Effective mass along ∇x from the ground state's density, in a square lattice with plane group p4

In the infinite continuum, H = −∇² + (∇²√ρ)/√ρ has ground state √ρ, where

ρ = 1 + 0.2 C₁ + 0.1 C₂ + 0.35 C₃
C₁ = cos x + cos y
C₂ = cos 2x + cos 2y
C₃ = cos(2x + y) + cos(x − 2y)

For small k along ∇x the lowest band is φ|k|². Bound φ = m/m*, which is also a mean-field condensate's superfluid fraction at this density.

Bounds are rounded outwards (lower ones down, upper ones up). Percentages come from the printed numbers.

For periodic u, the state √ρ exp(iκ(x + u)) has energy κ²J, where J = ⟨ρ|∇(x + u)|²⟩ is a mean over the cell. The best u is exact to order κ², so φ = min J. Subdivision and a term-by-term estimate prove 0.09 ≤ ρ ≤ 2.3, so φ ≥ 0.09. By Cauchy–Schwarz, any conserved current also gives a lower bound. A uniform one gives φ ≥ 1/⟨1/ρ⟩ ≥ 0.78, and straight streamlines (Leggett) the mean of each line's harmonic mean, φ ≥ 0.81. At fixed x, ρ averages to 1 + 0.2 cos x + 0.1 cos 2x, so the best u(x) gives the harmonic mean of that, φ ≤ 0.978.

Any u has a residual r = ∇·ρ∇(x + u), and correcting it would lower J by exactly ⟨r (−∇·ρ∇)⁻¹ r⟩. Replacing ρ there by its extremes puts the minimum between J − R/0.09 and J − R/2.3, where R = ⟨r (−∇²)⁻¹ r⟩. These 24 waves are needed, with −∇²f = tf:

wave | t | mean square
f₁ = sin x | 1 | 1/2
f₂ = sin 2x | 4 | 1/2
f₃ = sin(2x + y) | 5 | 1/2
f₄ = sin(x − 2y) | 5 | 1/2
f₅ = sin y | 1 | 1/2
f₆ = sin(x + y) | 2 | 1/2
f₇ = sin(x − y) | 2 | 1/2
f₈ = sin 2y | 4 | 1/2
f₉ = sin(2x − y) | 5 | 1/2
f₁₀ = sin(x + 2y) | 5 | 1/2
f₁₁ = sin(2x + 2y) | 8 | 1/2
f₁₂ = sin(2x − 2y) | 8 | 1/2
f₁₃ = sin 3x | 9 | 1/2
f₁₄ = sin(3x + y) | 10 | 1/2
f₁₅ = sin(3x − y) | 10 | 1/2
f₁₆ = sin(x + 3y) | 10 | 1/2
f₁₇ = sin(x − 3y) | 10 | 1/2
f₁₈ = sin(3x − 2y) | 13 | 1/2
f₁₉ = sin(2x + 3y) | 13 | 1/2
f₂₀ = sin 4x | 16 | 1/2
f₂₁ = sin(4x + y) | 17 | 1/2
f₂₂ = sin(x − 4y) | 17 | 1/2
f₂₃ = sin(4x + 2y) | 20 | 1/2
f₂₄ = sin(2x − 4y) | 20 | 1/2

∇x·∇C₁ = −f₁, ∇x·∇C₂ = −2 f₂ and ∇x·∇C₃ = −2 f₃ − f₄. So u = 0 has r = −0.2 f₁ − 0.2 f₂ − 0.7 f₃ − 0.35 f₄ and R = 0.2²×(1/2)/1 + 0.2²×(1/2)/4 + 0.7²×(1/2)/5 + 0.35²×(1/2)/5 ≈ 0.08625, giving 0.041 ≤ φ ≤ 0.963, which gains nothing from below. Next vary u in f₁, f₂, f₃ and f₄.

−∇·(C₁∇f₁) = f₂ + (1/2) f₆ + (1/2) f₇
−∇·(C₂∇f₁) = (1/2) f₁ + (1/2) f₄ + (1/2) f₁₀ + (3/2) f₁₃
−∇·(C₃∇f₁) = (1/2) f₆ + f₁₂ + (3/2) f₁₄
−∇·(C₁∇f₂) = f₁ + 2 f₃ + 2 f₉ + 3 f₁₃
−∇·(C₂∇f₂) = 2 f₁₁ + 2 f₁₂ + 4 f₂₀
−∇·(C₃∇f₂) = f₁₀ + 3 f₁₈ + 4 f₂₁
−∇·(C₁∇f₃) = 2 f₂ + (3/2) f₆ + 3 f₁₁ + (7/2) f₁₄
−∇·(C₂∇f₃) = (1/2) f₅ + (3/2) f₉ + (7/2) f₁₉ + (9/2) f₂₁
−∇·(C₃∇f₃) = (5/2) f₁₅ + (5/2) f₁₆ + 5 f₂₃
−∇·(C₁∇f₄) = (3/2) f₇ − 2 f₈ + 3 f₁₂ + (7/2) f₁₇
−∇·(C₂∇f₄) = (1/2) f₁ − (3/2) f₁₀ + (7/2) f₁₈ + (9/2) f₂₂
−∇·(C₃∇f₄) = (5/2) f₁₅ − (5/2) f₁₆ + 5 f₂₄

With coefficients c₁, c₂, c₃ and c₄, J = 1 + 0.2 c₁ + 0.2 c₂ + 0.7 c₃ + 0.35 c₄ + 0.525 c₁² + 0.2 c₁c₂ + 0.05 c₁c₄ + 2 c₂² + 0.4 c₂c₃ + 2.5 c₃² + 2.5 c₄². Near its minimum, u = −0.18 f₁ − 0.03 f₂ − 0.14 f₃ − 0.07 f₄ has J ≈ 0.919 and
r = −0.0015 f₁ + 0.012 f₂ + 0.012 f₃ + 0.009 f₄ + 0.007 f₅ + 0.0915 f₆ + 0.039 f₇ − 0.028 f₈ + 0.033 f₉ + 0.009 f₁₀ + 0.09 f₁₁ + 0.111 f₁₂ + 0.045 f₁₃ + 0.1925 f₁₄ + 0.18375 f₁₅ + 0.06125 f₁₆ + 0.049 f₁₇ + 0.056 f₁₈ + 0.049 f₁₉ + 0.012 f₂₀ + 0.105 f₂₁ + 0.0315 f₂₂ + 0.245 f₂₃ + 0.1225 f₂₄.
Then R ≈ 0.0104 (its largest parts being 20% from f₆, 18% from f₁₄ and 16% from f₁₅), so 0.80 ≤ φ ≤ 0.92. The best u has the symmetry of ∇x·∇ρ, and all such waves up to a cutoff give:

symmetrized waves in u | J ≤ | φ ≥ | φ ≤ | width/(1 − φ) | time
10 with t ≤ 5 | 0.917 | 0.831 | 0.913 | 88% | 1 ms
22 with t ≤ 13 | 0.911 | 0.879 | 0.910 | 33% | 1 ms
50 with t ≤ 32 | 0.9073 | 0.9042 | 0.9072 | 3.2% | 1 ms
112 with t ≤ 72 | 0.90681 | 0.90663 | 0.90680 | 0.18% | 5 ms
248 with t ≤ 157 | 0.9067721 | 0.9067659 | 0.9067718 | 0.0063% | 6 ms
422 with t ≤ 265 | 0.90677081 | 0.90677047 | 0.90677079 | 0.00034% | 7 ms

So 1.10281452 ≤ m*/m ≤ 1.10281492. Second order in ρ − 1 gives 1 − 0.08625, which is provably too high, by about 7.5% of 1 − φ.

Changing the modulation gives:

ρ | second order | certified φ
1 + 0.1 C₁ + 0.05 C₂ + 0.175 C₃ | 0.9784 | [0.9785, 0.9786]
1 − 0.1 C₁ − 0.05 C₂ − 0.175 C₃ | 0.9784 | [0.9765, 0.9766]
1 + 0.1 C₂ + 0.35 C₃ | 0.9338 | [0.9277, 0.9278]
1 + 0.2 C₁ + 0.1 C₂ | 0.9750 | [0.9772, 0.9773]